Magnetization steps of spins 1 on a wheel of 12 with spokes to alternate sites

All 13 sites have spin s = 1. H = Σ J Sᵢ·Sⱼ over 18 bonds:
J = 1 on the path 1–2–…–12, 1–12, 1–13, 3–13, 5–13, 7–13, 9–13, 11–13
Bound the lowest energy E(S) of each total spin. With M the total Sᶻ, which M are provably the ground state's in H − hM?

Bounds on E(S) are rounded outwards (lower ones down, upper ones up), and the largest ε is rounded up. Gaps, steps and percentages come from the printed numbers.

The polarized state has E(13) = 18×1 = 18. A magnon Σ uᵢS⁻ᵢ lowers this by ε if εuᵢ = Σⱼ J sⱼ(uᵢ − uⱼ). Here Σⱼ J sⱼ is 3 on {1,3,5,7,9,11}, 2 on {2,4,6,8,10,12} and 6 on {13}, which leads to ε(ε − 2)(ε − 3)(ε² − 5ε + 3)²(ε² − 5ε + 5)²(ε² − 11ε + 26) = 0. The largest ε is the top root of ε² − 11ε + 26, just under 7.5616. With each spin split into 2s spins 1/2, magnons are bosons whose hard cores and SᶻSᶻ repulsion (J > 0) only raise the energy, so E(13 − k) ≥ 18 − 7.5616k, and ε is the saturation field.

For S = 11, split H − 6M into solvable pieces, whose minima add up to a lower bound. S(A) sums the spins on the sites A, and a ⊗ b → c gives the sizes of two spins and of their sum. M′ is a piece's own M:
  S₁·S(2,12) − 3M′ is least at 1 ⊗ 2 → 2: −1 − 3×2 = −7; likewise S₃·S(2,4), S₅·S(4,6), S₇·S(6,8), S₉·S(8,10) and S₁₁·S(10,12)
  S₁₃·S(1,5,9) − 3M′ is least at 1 ⊗ 3 → 2: −4 − 3×2 = −10; likewise S₁₃·S(3,7,11)
The pieces' fields total 2×3 = 6 on every site. The sum is −6×7 − 2×10 = −62, so at M = S, E(S) ≥ −62 + 6S.

A moment bound minimizes ⟨H⟩ requiring only ⟨O†O⟩ ≥ 0 for spin polynomials O of a given degree (at degree 3, scalars and vectors on connected sites), and that S² acts as S(S+1) in the moments used. From degree 2 it also uses two facts about a sector's lowest state: ⟨[H, Sᵢ·Sⱼ×Sₖ]⟩ = 0, and ⟨[O, [H, O]]⟩ ≥ 0 for O = Σ c Sᵢ·Sⱼ. At S = 11 the sizes are 11 (<0.1 s), 308 (0.6 s) and 1022 (2 s) moments. Certified bounds on E(S), with the pieces retuned for each S:
S | multiplets | magnons ≥ | pieces ≥ | degree 1 ≥ | degree 2 ≥ | degree 3 ≥ | trial ≤
12 | 12 | 10.438 | 10.333 | −6.740 | 10.387 | 10.438 | 10.439
11 | 78 | 2.876 | 4.000 | −11.410 | 4.006 | 4.116 | 4.121
10 | 351 | −4.685 | −1.858 | −15.643 | −0.660 | −0.372 | −0.315
9 | 1209 | −12.247 | −7.000 | −19.460 | −4.804 | −4.453 | −4.351
8 | 3354 | −19.808 | −11.422 | −22.873 | −8.500 | −8.128 | −8.005
7 | 7722 | −27.370 | −15.000 | −25.893 | −11.774 | −11.405 | −11.274
6 | 15,015 | −34.932 | −18.429 | −28.525 | −14.638 | −14.292 | −14.157
5 | 24,882 | −42.493 | −21.000 | −30.774 | −17.097 | −16.788 | −16.657
4 | 35,178 | −50.055 | −23.334 | −32.644 | −19.153 | −18.890 | −18.769
3 | 42,042 | −57.616 | −24.000 | −34.137 | −20.801 | −20.590 | −20.484
2 | 41,262 | −65.178 | −24.000 | −35.256 | −22.033 | −21.872 | −21.789
1 | 30,537 | −72.740 | −24.000 | −36.001 | −22.807 | −22.701 | −22.673
0 | 11,298 | −80.301 | −24.000 | −33.354 | −21.806 | −21.565 | −21.357

Relative to the spectrum's width, about 18 + 22.673 = 40.673, the worst gaps to the trial energies are 145% for magnons (at S = 0), 11% for pieces (at S = 4), 42% for degree 1 (at S = 12), 1.2% for degree 2 (at S = 7) and 0.51% for degree 3 (at S = 0).

M = S is lowest wherever its trial energy − hS is below the lower bound − hS′ of every other spin S′. That proves these steps below saturation:
  M = 1 between h = 0 and −21.872 + 22.673 = 0.801
  M = 2 between h = −21.789 + 22.701 = 0.912 and −20.59 + 21.789 = 1.199
  M = 3 between h = −20.484 + 21.872 = 1.388 and −18.89 + 20.484 = 1.594
  M = 4 between h = −18.769 + 20.59 = 1.821 and −16.788 + 18.769 = 1.981
  M = 5 between h = −16.657 + 18.89 = 2.233 and −14.292 + 16.657 = 2.365
  M = 6 between h = −14.157 + 16.788 = 2.631 and −11.405 + 14.157 = 2.752
  M = 7 between h = −11.274 + 14.292 = 3.018 and −8.128 + 11.274 = 3.146
  M = 8 between h = −8.005 + 11.405 = 3.4 and −4.453 + 8.005 = 3.552
  M = 9 between h = −4.351 + 8.128 = 3.777 and −0.372 + 4.351 = 3.979
  M = 10 between h = −0.315 + 4.453 = 4.138 and 4.116 + 0.315 = 4.431
  M = 11 between h = 4.121 + 0.372 = 4.493 and 10.438 − 4.121 = 6.317
  M = 12 between h = 10.439 − 4.116 = 6.323 and 18 − 10.439 = 7.561
The widest of these, at 11/13 of the full M, spans 24% of the saturation field. With the upper and lower bounds swapped, the same test shows that S = 0 is never lowest at any h ≥ 0. The graph is bipartite, so Lieb–Mattis gives S = 1 at h = 0 without any numerics.